Weighted clusters for the spin-1/2 Heisenberg model on a five-coordinated trigonal net, J = (0.8, 1, −1)

Spins 1/2 sit on an infinite five-coordinated trigonal net. Its 3D cell has six sites (A1 to A6), and A6(1,0,−1) is A6 shifted by (1,0,−1) cells. Each cell's 15 bonds form three symmetry classes:
class 1, J₁ = 0.8: A1–A6(1,0,−1), A2–A5(1,1,0), A3–A4 (making dimers)
class 2, J₂ = 1: A1–A2(0,0,−1), A1–A4, A2–A3(0,1,0), A3–A6, A4–A5(0,1,0), A5–A6(0,0,−1) (making hexagons)
class 3, J₃ = −1: A1–A2, A1–A4(1,0,0), A2–A3, A3–A6(1,0,0), A4–A5, A5–A6 (making hexagons)
H = Σ J Sᵢ·Sⱼ counts each bond once, with ħ = 1. Bound the ground-state energy per site, e.

Bounds are rounded outwards (lower ones down, upper ones up). Unless stated otherwise, gaps and percentages come from the printed numbers.

Let c₁, c₂, c₃ be the means of ⟨S·S⟩ over each class. Then e = 0.4 c₁ + c₂ − c₃. Adding angular momenta shows −c₃ ≥ −1/4 on a bond, 2c₂ ≥ −1 on a two-arm star (A1, A4, A2(0,0,−1)) and c₁ + 2c₂ ≥ −5/4 on a three-arm star (A1, A4, A2(0,0,−1), A6(1,0,−1)). Multiplying by 1, 0.1 and 0.4 and summing gives e ≥ −0.8500.

Any state bounds e from above. These repeat a unit along the given cell vectors, perhaps with commuting or disjoint gates on top, so that interval arithmetic can evaluate them on the infinite lattice.
optimized unit | repeated by | e ≤
twelve unentangled spins | (1,−1,0) (0,1,1) (0,1,−1) | −0.6 + 10⁻⁶
twelve spins with 30 commuting gates exp(−iθSᶻSᶻ), one a bond, in local axes | (1,−1,0) (0,1,1) (0,1,−1) | −0.6801
two 12-site clusters | (1,0,1) (1,0,−1) (0,2,0) | −0.6675
one 12-site cluster joined by three 4-site gates | (1,−1,0) (0,1,1) (0,1,−1) | −0.6837

For Anderson's cluster bound, spread one cell's total couplings, 2.4 for c₁, 6 for c₂ and −6 for c₃, over the matching terms in a cluster, to make an operator W. Averaged over its symmetry copies, ⟨W⟩ = 6e in the ground state, so e ≥ λ/6 for its lowest eigenvalue λ. The weights can be tuned, and other terms added with weights that cancel over equivalent places, since neither changes that average. These are six of 47 clusters tried with tuned weights, each the best trade-off of bound and simplicity in its size range, except IV, picked as a weaker contrast:
I, a hexagon: A1, A2, A3(0,1,0), A4(0,1,0), A5(0,1,0), A4
II, a hexagon with two of its 16 neighbours: A1, A2, A3(0,1,0), A6(0,1,0), A5(0,1,0), A4, A3, A4(0,1,0)
III, a hexagon with five of its 16 neighbours: A1, A2, A3(0,1,0), A4(0,1,0), A5(0,1,0), A4, A3, A6(0,1,0), A5(1,1,0), A4(1,0,0), A6(0,1,−1)
IV, a class-3 hexagon with six of its twelve neighbours: A1, A2, A3, A6(1,0,0), A5(1,0,0), A4(1,0,0), A4, A1(0,0,1), A2(0,−1,0), A3(1,0,0), A5(1,1,0), A6(1,0,−1)
V, A1 with its five neighbours and seven further sites: A1, A6(1,0,−1), A2, A4(1,0,0), A4, A2(0,0,−1), A5(1,0,0), A3, A3(0,0,−1), A5(1,1,0), A3(0,1,−1), A5(1,1,−1), A6(1,1,−1)
VI, a class-2 bond with its eight neighbours and four further sites: A1, A2(0,0,−1), A6(1,0,−1), A3(0,0,−1), A5(1,1,−1), A4, A3(0,1,−1), A4(1,0,0), A1(0,0,−1), A2, A6(1,1,−1), A5(1,1,0), A5(1,0,0), A3

The table has certified lower bounds on e, with the number of free weights in brackets. The gap is from a row's best bound to the best trial state's energy, relative to that energy's magnitude, 0.6837.
cluster | sites | bonds by class | equal weights | tuned weights | added pair terms | added four-site terms | gap | seconds
I | 6 | 1+3+2 | −0.8739 | −0.8724 (3) | −0.8721 (4) | none free | 28% | <0.1
II | 8 | 2+4+4 | −0.7897 | −0.7881 (2) | none free | none free | 15% | 0.2
III | 11 | 3+6+5 | −0.8055 | −0.7798 (11) | −0.7616 (25) | not run | 11% | 0.8
IV | 12 | 6+6+6 | −0.8699 | none free | none free | none free | 27% | 0.1
V | 13 | 4+6+8 | −0.8018 | −0.7639 (15) | −0.7364 (44) | not run | 7.7% | 15
VI | 14 | 4+6+9 | −0.8037 | −0.7631 (16) | −0.7357 (52) | not run | 7.6% | 14
On VI, tuned weights close 34% of the gap from −0.8037 and added pair terms 23%. The 11 sites of III beat the 12 of IV by 0.1083.

Number the sites of V from 1 to 13. Each row's terms share its weight evenly.
for | terms | equal weight | mean in a ground state of that W | tuned weight
c₁ | 1–2 | 0.6 | −0.242 | 1.2
c₁ | 3–10 | 0.6 | −0.306 | 0.2
c₁ | 5–8 | 0.6 | −0.470 | 0.3
c₁ | 6–12 | 0.6 | −0.343 | 0.7
c₂ | 1–5 | 1 | −0.427 | 1.6
c₂ | 1–6 | 1 | −0.320 | 2.5
c₂ | 2–7 | 1 | −0.610 | 0.2
c₂ | 4–10 | 1 | −0.453 | 0.4
c₂ | 6–11 | 1 | −0.490 | 1.1
c₂ | 10–13 | 1 | −0.432 | 0.2
c₃ | 1–3 | −0.75 | 0.220 | −1.8
c₃ | 1–4 | −0.75 | 0.201 | −2.7
c₃ | 2–9 | −0.75 | 0.201 | 0
c₃ | 3–8 | −0.75 | 0.228 | 0
c₃ | 4–7 | −0.75 | 0.180 | −0.2
c₃ | 6–9 | −0.75 | 0.225 | −0.6
c₃ | 11–13 | −0.75 | 0.205 | −0.8
c₃ | 12–13 | −0.75 | 0.223 | 0.1
Equal weights let c₂ be −0.610 on 2–7 but −0.320 on the equivalent 1–6. Tuning gives these two terms the weights 0.20 and 2.5, and both means become −0.400 in a mixture of the tuned W's lowest states. For total Sᶻ = 1/2, 3/2, 5/2, 7/2, 9/2, W's lowest levels are −4.5846, −4.5846, −4.4226, −4.0333, −3.4421, and no other sector goes below the least of them. With these rounded weights, interval Cholesky factorization proves W ≥ −4.5847, so e ≥ −0.7642. The table's −0.7639 comes from a separate certificate, with the weights tuned to seven decimals.

That optimum still tells apart operators that the lattice makes equivalent. Added terms equalize the sets (a), (b) and (c) in turn, each the best of up to four tried, using eight of the 29 further free weights.
set | added terms | mean just before its turn | weight
(a) | S·S on 1–9 | −0.232 | −0.22
(a) | S·S on 1–10 | −0.231 | 0.59
(a) | S·S on 2–4 | −0.318 | −0.15
(a) | S·S on 3–5 | −0.318 | −0.43
(a) | S·S on 6–13 | −0.206 | 0.21
(b) | S·S on 2–3 | −0.368 | −0.29
(b) | S·S on 8–10 | −0.226 | 0.45
(b) | S·S on 9–12 | −0.335 | −0.16
(c) | S·S on 3–6 | −0.280 | −0.22
(c) | S·S on 9–11 | −0.316 | −0.29
(c) | S·S on 10–12 | −0.186 | 0.51
The 18 earlier weights are now 1.02, 0.61, 0.11, 0.66, 1.29, 2.03, 0.1, 0.89, 0.83, 0.86, −3.29, −1.07, 0.21, 0.31, −0.46, −1.79, −0.5, 0.59. With this rounding, W ≥ −4.4988, so e ≥ −0.7498, a gain of 0.0144. With unrounded weights, the three steps bring 54%, 20% and 26% of the gain. The table's −0.7364 comes from a separate certificate, with all 44 free weights tuned to seven decimals.

The best lower bound is the table's entry for VI with added pair terms, whose certificate isn't printed. So −0.7357 ≤ e ≤ −0.6837, which is 0.0837 to 0.1357 below the unentangled state's −0.6. Quantum Monte Carlo on 1296 sites at temperature 1/40 gives an uncertified −0.6915 ± 0.0001, 85% of the way from the lower bound to the upper.
uncertified mean | optimum of cluster VI | best trial state | difference × coefficient in e
c₁ | −0.3331 | −0.3105 | 0.0090
c₂ | −0.3792 | −0.3490 | 0.0302
c₃ | 0.2232 | 0.2106 | 0.0126
The last column adds up to 0.0518, which differs from cluster VI's gap of 0.0520 owing to rounding.

Retuning cluster V, without added terms, at other values of J₃ gives these bounds, beside its uncertified means:
J₃ | e ≥ | c₁ | c₂ | c₃
−1.75 | −0.9375 | −0.35 | −0.39 | 0.23
−1.5 | −0.8790 | −0.35 | −0.39 | 0.23
−1.25 | −0.8210 | −0.34 | −0.40 | 0.23
−0.75 | −0.7077 | −0.34 | −0.41 | 0.22
−0.5 | −0.6532 | −0.34 | −0.41 | 0.21
0 | −0.5709 | −0.32 | −0.44 | 0.001
Used as a trial state at another J₃, the original ground state has energy e + (c₃)(J₃ + 1), which can't be below that row's bound. Since e ≤ −0.6837, J₃ = 0 gives c₃ ≥ (−0.5709 + 0.6837)/1 ≥ 0.112.